Delsarte–Yudin and Cohn–Woo three-point bounds for 40 axes on ℝP¹¹ with the Gaussian core exp(−6r²)

N = 40 undirected axes in ℝ¹² act as classical particles. Two at an angle θ have the distance r = sin θ. The energy E sums exp(−6r²) over all 780 pairs, and E₀ is its minimum.

Bounds are rounded outwards (lower ones down, upper ones up). The percentages that pairs and triples leave or close come from the printed bounds.

With t = cos²θ, a pair has f(t) = exp(6t − 6). The zonal polynomials of ℝP¹¹ are P₁ = (12t − 1)/11, P₂ = (224t² − 84t + 3)/143, P₃ = (384t³ − 288t² + 48t − 1)/143, P₄ = (12672t⁴ − 14784t³ + 5040t² − 504t + 7)/2431, … By the addition theorem, each structure factor S_k = 1 + (1/20) Σ_pairs P_k(t) is a sum of squares. For h = Σ c_k P_k,
E = 800 c₀ − 20 h(1) + Σ_pairs (f − h) + 20 Σ_(k≥1) c_k S_k,
so E₀ ≥ 800 c₀ − 20 h(1) if h ≤ f and c₁, c₂, … ≥ 0.

Where should h touch f? The uniform moments are ⟨t^j⟩ = 1/12, 1/56, … If S₁ to S_m vanished, a particle's 39 partners would have Σ t^j = 40⟨t^j⟩ − 1 = 7/3, −2/7, … up to j = m. Rule m, the Gauss or Radau quadrature for these sums, puts w partners at each root t of a polynomial. As f's derivatives are nonnegative, its Hermite interpolant there is an h ≤ f. Each has c_k ≥ 0, and proves E₀ ≥ 20 Σ w f. The last column is the rule's own 1 + Σ w P_(m+1)(t), which no real configuration can make negative. All entries are calculated from the unrounded t and w.
m | polynomial | t (w) | f(t) | lower bound | S_(m+1)
1 | 117t − 7 | 0.060 (39) | 0.003549 | 2.7683 | 0.67
At m = 2, the rule has a root outside (0, 1). Rule 1 has S₃ = 1.3, S₄ = 0.87, S₅ = 1.1, S₆ = 0.98, S₇ = 1.0, and nothing negative up to k = 12, so by duality those degrees add nothing.

The tangent at t = 0.06 is, to 7 decimals,
h = 0.0035529 + 0.0213172(t − 0.06)
= 0.0022738 + 0.0213172t
= 0.0040503 + 0.0195408 P₁.
Here f − h = (t − 0.06)² f⁽²⁾(ξ)/2 ≥ 0, h(1) = 0.023591 and E₀ ≥ 2.768.

Rule 1 needs equiangular axes with Σ_z (x·z)(z·y) = (10/3) x·y. Among the 38 triangles on a pair, positive minus negative products of cosines would number (4/3)/√t = 5.4511, so 21.726 would be positive, which isn't an integer. About one particle, each of its partners would see others at azimuthal cosines 0.197 (×21.726), −0.324 (×16.274), so (from the unrounded values) their structure factors on S¹⁰ would start 0, 0, 0.8, 0.64, 1.25, 1.26.

For three distinct particles x, y, z let u = x·y, v = x·z, p = y·z − uv and q = (1 − u²)(1 − v²). The zonal polynomials of the azimuths about x become Q₀ = 1, Q₁ = p, Q₂ = (11p² − q)/10, Q₃ = (13p³ − 3pq)/10, Q₄ = (65p⁴ − 26p²q + q²)/40, Q₅ = (17p⁵ − 10p³q + pq²)/8, … Averaged over triples, for i, j of the parity of k, M_k[i, j] = 38⟨u^i v^j Q_k⟩ + ⟨u^(i+j) (1 − u²)^k⟩ is positive semidefinite, by the same addition theorem, and the Gram determinant requires q ≥ p². A semidefinite program adds this up to total degree D, and interval arithmetic verifies its bound (D = 20 lost precision and is left out).
D | moments | nearest shells t (w) with w > 0.06, uncertified | lower bound | seconds
8 | 14 | 0.06 (39) | no gain | 0.09
12 | 33 | 0.06 (39) | no gain | 0.2
16 | 63 | 0.06 (39) | no gain | 0.5

The best of 1000 numerical descents has, numerically, 40 inequivalent sites, with t from 2×10⁻⁵ to 0.121. Its verified energy gives 2.7683 ≤ E₀ ≤ 2.7922. Random positions average 4.369, so the correlation energy (the amount that the upper bound saves) is 1.577. Pairs alone leave 1.5% of the correlation energy. Triples close 0% of that at D = 8, 0% at D = 12 and 0% at D = 16, leaving 1.5%.